H₂⁺ at a bond length of 5 in a trap, lowest σu state: from a local energy fitted at a few configurations to a proof

An electron moves around two fixed nuclei on the z axis: A, of charge 1, at z = −2.5, and B, of charge 1, at z = 2.5. Its distances are a from A, b from B and r from the origin. A harmonic trap of frequency 1.5 is centred on the origin. E is the lowest level with angular momentum 0 about the z axis that is odd in z. In atomic units, without the constant Coulomb energy between A and B,
  H = −∇²/2 + V, with V = −1/a − 1/b + 9r²/8.
A large variational calculation gives E ≈ 2.85611 (computed). The task is to prove a lower bound without a basis set.

Use the prolate spheroidal coordinates λ = (a + b)/5 and μ = (a − b)/5, and let p = λ² − μ², so that λ ≥ 1, −1 ≤ μ ≤ 1 and V = 225(−1 + λ² + μ²)/32 − 4λ/(5p). The lowest state is unique and has no nodes beyond those that its symmetry forces, so it is χ times a function of λ and μ that is even in μ, where χ = z. As ∇²χ = 0, ∇²(χf) = χΔf, where Δf = ∇²f + 2∇χ·∇f/χ. Then
  |∇λ|² = 4(λ² − 1)/(25p), |∇μ|² = 4(1 − μ²)/(25p), ∇λ·∇μ = 0, Δλ = 16λ/(25p) − 8/(25λp), Δμ = 8/(25μp) − 16μ/(25p).

The local energy of φ = χ exp(−S) is
  W = Hφ/φ = V + ΔS/2 − |∇S|²/2.
For any state ψ of this form, integration by parts gives ⟨ψ|H − W|ψ⟩ = ∫|∇ψ − ψ∇φ/φ|²/2 ≥ 0, so E ≥ inf W (Barta's inequality). Here S must be finite inside the region. It may have cusps, but no kink across a surface, which would add a delta function to W. It is easy to choose the coefficients that maximize the lowest W on a sample of configurations, but that proves nothing, since the optimum tends to push W down wherever it is not sampled. So minimize W numerically to find a counterexample, a simple configuration where W is lower, add it to the sample, and optimize again. The coefficients are rounded one at a time, optimizing the rest again. Rounding can lower W a little. The final bound is a round number just below inf W, and its gap to E comes from the printed numbers. Where W can diverge, the constraint is that its leading coefficient is not negative. Limits are for ε → 0⁺.

Take S = αλ + β ln(4 − μ²) + γ ln(2 − μ²), for which
  W = −4α/(25λp) − 2α²(λ² − 1)/(25p) + 225(−1 + λ² + μ²)/32 + 4(2α − 5)λ/(25p) − 4γ(1 − μ²)/(25p(2 − μ²)) − 8γ/(25p(2 − μ²)) + 16γμ²/(25p(2 − μ²)) − 8γμ²(1 − μ²)/(25p(2 − μ²)²) − 4β(1 − μ²)/(25p(4 − μ²)) − 8β/(25p(4 − μ²)) + 16βμ²/(25p(4 − μ²)) − 8βμ²(1 − μ²)/(25p(4 − μ²)²) − 2(1 − μ²)(−2γμ/(2 − μ²) − 2βμ/(4 − μ²))²/(25p).
The last two terms of S were picked by scanning about 7 simple ones, with constants sized from the variational wave function. That scan already optimized S over all configurations, and proved E ≥ 2.756 with
  S = 10λ − 39.3 ln(4 − μ²) + 11 ln(2 − μ²).
Here the coefficients are found again from a sample, and the known optimum's gap to E sets how finely to round, and when to stop.

Begin with a sample of typical configurations, drawn at random from the variational wave function and moved to the nearest points of a coarse grid:
  λ = 1.01, μ = 0.5 (1.3 from B): W ≈ 0.8499 + 0.214α − 0.1025β − 0.2332γ − (0.0457α)² − (0.07443β + 0.1595γ)²
  λ = 1.05, μ = 0.5 (1.4 from B): W ≈ 1.493 + 0.2154α − 0.09259β − 0.2107γ − (0.09808α)² − (0.07075β + 0.1516γ)²
  λ = 1.1, μ = 0 (in the midplane): W ≈ 0.7493 + 0.1707α − 0.09917β − 0.1983γ − (0.1178α)²
  λ = 1.15, μ = 0.5 (1.6 from B): W ≈ 3.17 + 0.213α − 0.0736β − 0.167γ − (0.155α)² − (0.0631β + 0.135γ)²

Round 1. The best coefficients for the sample are about γ = −7.1, β = −2.6 and α = 9.22, and the lowest W in it is then 2.809.
A counterexample is λ = 1 + ε, μ = 1 (at B), where
  εW → 2α/25 + 4β/75 + 4γ/25 − 2/5.
With these coefficients that is −0.94, so W → −∞. Add it to the sample.

Round 2. The best coefficients for the sample are about γ = 10.3, β = −37.2 and α = 9.22, and the lowest W in it is then 2.788.
A counterexample is λ = 1.01, μ = 1 (on the axis, 0.025 from B), where
  W ≈ −33.0264 + 8.19822α + 5.3068β + 15.9204γ − (0.282843α)².
With these coefficients that is 2.328. Add it to the sample.

Round 3. The best coefficients for the sample are about γ = 10.4, β = −37.4 and α = 9.23, and the lowest W in it is then 2.788.
A counterexample is λ = 1, μ = 0 (between A and B, in the midplane), where
  W = 4α/25 − 3β/25 − 6γ/25 − 4/5.
With these coefficients that is 2.669. Add it to the sample.

Round 4. The best coefficients for the sample are about γ = 10.2, β = −37.4 and α = 9.7, and the lowest W in it is then 2.782.
A counterexample is λ = 1.03, μ = 1 (on the axis, 0.075 from B), where
  W ≈ −6.0709 + 2.8614α + 1.7515β + 5.2545γ − (0.28284α)².
With these coefficients that is 2.247. Add it to the sample.

Round 5. The best coefficients for the sample are about γ = 10.5, β = −38 and α = 9.73, and the lowest W in it is then 2.782.
A counterexample is λ = 1.05, μ = 1 (on the axis, 0.13 from B), where
  W = −2α²/25 + 7712α/4305 + 128β/123 + 128γ/41 − 9303/20992.
With these coefficients that is 2.649. Add it to the sample.

Round 6. The best coefficients for the sample are about γ = 11, β = −38.95 and α = 9.68, and the lowest W in it is then 2.782.
A counterexample is λ = 1.05, μ = 0 (in the midplane), where
  W = −82α²/11025 + 7712α/46305 − 16β/147 − 32γ/147 − 443/10752.
With these coefficients that is 2.719. Add it to the sample.

Round 7. The best coefficients for the sample are about γ = 11, β = −39.33 and α = 10.1, and the lowest W in it is then 2.768.
A counterexample is λ = 1.07, μ = 0.5 (1.4 from B), where
  W ≈ 1.8201 + 0.21552α − 0.088204β − 0.20068γ − (0.11381α)² − (0.069049β + 0.14796γ)².
With these coefficients that is 2.753. Add it to the sample.

Round 8. The best coefficients for the sample are about γ = 11, β = −39.3 and α = 9.9, and the lowest W in it is then 2.762.
No configuration is much lower now. With S = 9.9λ − 39.3 ln(4 − μ²) + 11 ln(2 − μ²), the inequality W ≥ 2.756, with its denominators cleared, was verified rigorously for all configurations by Bernstein subdivision. That proves E ≥ 2.756, which leaves a gap of 0.10 to the computed E. This bound is the same as the one that the scan had already proved. Without rounding, the lowest W in the sample could reach 2.764 (computed). So no coefficients can give more than about that, and the rest of the gap needs more terms.